Eight quantum particles joined as a 5-clique with a tail of three: bounds from springs

Eight distinguishable particles of mass 1, except that number 6 has mass 4, move in the three-dimensional continuum at zero total momentum. They are bonded along 12, 13, 14, 15, 23, 24, 25, 34, 35, 45, 56, 67, 78, and H = Σpᵢ²/2mᵢ + Σ_bonds v(r), with ħ = 1. Bound the ground-state energy E for v = −1/r and v = r.

Bounds are rounded outwards (lower ones down, upper ones up), and the constants in their formulas in the safe direction. Percentages come from the printed numbers.

If the kinetic energy is at least Σap², with each p conjugate to its bond, then E is at least the sum of the lowest levels e(a) of ap² + v. The naive split divides each particle's 1/2m equally among its bonds. Any springs kr²/2 on the bonds give a split that wastes nothing: if their ground state has ⟨r²⟩ = (3/2)D on a bond, then a = kD²/2 and p = Σₗ⟨rₗ·r⟩pₗ/⟨r²⟩ (optimized Hall–Post). In the tables D, a and e are rounded down in turn, and sums count each bond of a row. For k = 1 the normal modes' z = ω² solve (z − 5)³(4z⁴ − 38z³ + 96z² − 65z + 11) = 0, and are 0.257, 0.675, 2.70, 5, 5, 5, 5.87, so Σω = ΣD ≈ 12.10.
bonds | naive a | D | a
12, 13, 14, 23, 24, 34 | 1/8 + 1/8 = 1/4 | 0.894427 | 0.399999
15, 25, 35, 45 | 1/8 + 1/10 = 9/40 | 0.869178 | 0.377735
56 | 1/10 + 1/16 = 13/80 | 0.886841 | 0.393243
67 | 1/16 + 1/4 = 5/16 | 1.023333 | 0.523605
78 | 1/4 + 1/2 = 3/4 | 1.348870 | 0.909725

For v = −1/r, scaling gives e(a) = −0.25/a. The best springs obey k ∝ 1/D^(3/2), solved by iteration (0.06 s) and rounded.
bond | naive e | e at k = 1 | tuned k | D | a | e
12 (×6) | −1.0000 | −0.6251 | 0.94 | 0.91669 | 0.39495 | −0.6330
15 (×4) | −1.1112 | −0.6619 | 1 | 0.87903 | 0.38634 | −0.6471
56 | −1.5385 | −0.6358 | 0.93 | 0.92213 | 0.39540 | −0.6323
67 | −0.8000 | −0.4775 | 0.33 | 1.83635 | 0.55640 | −0.4494
78 | −0.3334 | −0.2749 | 0.1 | 4.08336 | 0.83369 | −0.2999
Summing over bonds gives E ≥ −13.1167 (naive), −7.7864 (k = 1) and −7.7680 (tuned k). Parabolas α + 0.19 kr²/2 that touch v lie above it, so envelope theory gives Σα + (3/2)Σω ≤ −10.3556 + 15.8374 × √0.19, and E ≤ −3.4522. A Gaussian with variances sD has ⟨H⟩ ≤ 3.9594/s − 10.218/√s, so E ≤ −6.5923 at s = 0.601. Write it as exp(−ρ²/4s). Any function of this hyperradius ρ sees at most −0.75418∇² − 45.128/ρ in 21 dimensions, the operator that reproduces those terms, so E ≤ −6.7508.
Thus −7.7680 ≤ E ≤ −6.7508. Relative to the best upper bound, the three splits fall short by 94%, 15% and 15%, and the envelope misses by 49%. Tuning the springs closes 2% of the gap left at k = 1.

For v = r, scaling gives e(a) ≥ 2.3381 a^(1/3). The best springs obey k ∝ 1/√D, solved by iteration (0.07 s) and rounded.
bond | naive e | e at k = 1 | tuned k | D | a | e
12 (×6) | 1.472 | 1.72272 | 0.98 | 0.901669 | 0.398373 | 1.72038
15 (×4) | 1.422 | 1.69015 | 1 | 0.872102 | 0.380280 | 1.69393
56 | 1.275 | 1.71297 | 0.99 | 0.891442 | 0.393361 | 1.71314
67 | 1.586 | 1.88450 | 0.9 | 1.085104 | 0.529852 | 1.89197
78 | 2.124 | 2.26551 | 0.75 | 1.548988 | 0.899761 | 2.25721
Summing over bonds gives E ≥ 19.505 (naive), 22.95990 (k = 1) and 22.96032 (tuned k). Parabolas α + 0.837 kr²/2 that touch v lie above it, so envelope theory gives Σα + (3/2)Σω ≤ 8.111 + 17.717 × √0.837, and E ≤ 24.320. A Gaussian with variances sD has ⟨H⟩ ≤ 4.4292/s + 20.208 √s, so E ≤ 23.027 at s = 0.577. Functions of its hyperradius see at most −0.84366∇² + 4.4626 ρ in 21 dimensions, so E ≤ 23.015.
Thus 22.96032 ≤ E ≤ 23.015. Relative to the best upper bound, the three splits fall short by 15%, 0.24% and 0.24%, and the envelope misses by 5.7%. Tuning the springs closes under 1% of the gap left at k = 1.